Two bosons and an impurity in a one-dimensional trap

Two identical bosons A of mass 3 and an atom B of mass 4 move on a continuous line, each in a harmonic trap with ħ = ω = 1. Pairs repel by gδ(x − x′), with g(AA) = 1 and g(AB) = 1. E is the lowest level of even parity of the internal motion, without the centre of mass's ½.

Bounds are rounded outwards (lower ones down, upper ones up). Gaps come from the printed numbers.

In mass-scaled coordinates this is a plane oscillator, where a pair of reduced mass μ makes a δ line of strength γ = g√μ: 1√(3/2) = 1.2247 for AA and 1√(12/7) = 1.3093 for AB. Each ordering fills a wedge of angle φ, with cos²φ = (3/2) × (12/7)/3² = 2/7 (57.688°) for AAB and cos²φ = (12/7) × (12/7)/4² = 9/49 (64.623°) for ABA. Free levels are 1, 3, 3, 5, 5, 5, 7, 7, …, and hard cores on all three pairs give 1 + 180°/64.623° in ABA, so 1 ≤ E ≤ 3.786.

In the free state with (0, 0) quanta along and across AA, √π V = 1.2247 + 2 × 1.3093 ≈ 3.843, so first order estimates 1 + 3.843/√π = 3.168.

Weinstein weakens each line by letting it act on only n Hermite modes. With G their free resolvent, each negative eigenvalue of 1/γ + G(ε) is a level lifted above ε. Take ε = 2.09 and the mode exp(−x²/2), which leaves 1.59 for the motion across. On one line G = Γ(−0.545)/2Γ(−0.045) = 0.0782. Between lines √π G = Σⱼ C(2j, j) 4⁻ʲ cos²ʲφ/(2j + 1 − ε):
AA and AB: −1/1.09 + (1/7)/0.91 + (3/98)/2.91 + (5/686)/4.91 + (5/2744)/6.91 + …, so the whole series gives G = −0.4221
AB and the other AB: −1/1.09 + (9/98)/0.91 + (243/19208)/2.91 + 0.00194/4.91 + 0.000311/6.91 + …, so G = −0.4580.
On AA and the normalized sum of the AB modes (whose coupling to AA gains √2), 1/γ + G = [[0.8165 + 0.0782, −0.5969], [−0.5969, 0.7638 + 0.0782 − 0.4580]], with eigenvalues −0.0099 and 1.29. Of one free level under 2.09, none can stay, so E ≥ 2.09. At 2.14, [[0.938, −0.557], [−0.557, 0.453]] lifts zero of one, too few.

Rayleigh–Ritz with polynomials in each wedge's polar coordinates gives upper bounds. Gaps are relative to the shift from 1, about 1.32.
n | trial functions | lower | upper | gap | time
1 | 6 | 2.09 | 2.35 | 20% | 70 ms
2 | 15 | 2.294 | 2.321 | 2.0% | 80 ms
4 | 45 | 2.3158 | 2.3209 | 0.39% | 0.097 s
8 | 91 | 2.3195 | 2.3209 | 0.11% | 0.14 s
16 | 191 | 2.32043 | 2.32082 | 0.030% | 0.24 s
32 | 305 | 2.32069 | 2.32082 | 0.0098% | 0.56 s
So 2.32069 ≤ E ≤ 2.32082. Eight modes give 1.887 without AA (whose trial ⟨V⟩ is 0.247) and 1.447 without AB (whose trial ⟨V⟩ is 0.538).

The same methods enclose the other low levels of this symmetry.
level | free | bounds (lower at n = 8) | all cores hard
second | 3 | [3.440387, 3.440390] | 1 + 180°/57.688° ≈ 4.120 in AAB
third | 3 | [4.1489, 4.1522] | 3 + 180°/64.623° ≈ 5.785 in ABA
fourth | 5 | [5.382282, 5.382289] | 3 + 180°/57.688° ≈ 6.120 in AAB
fifth | 5 | [5.670726, 5.670727] | 1 + 360°/57.688° ≈ 7.240 in AAB
sixth | 5 | [6.0306, 6.0364] | 5 + 180°/64.623° ≈ 7.785 in ABA

Scaling all couplings:
g(AA), g(AB) | lower at n = 16 | upper
0.1, 0.1 | 1.2043917 | 1.2043958
0.5, 0.5 | 1.82514 | 1.82532
2, 2 | 2.86724 | 2.86765
10, 10 | 3.623899 | 3.623933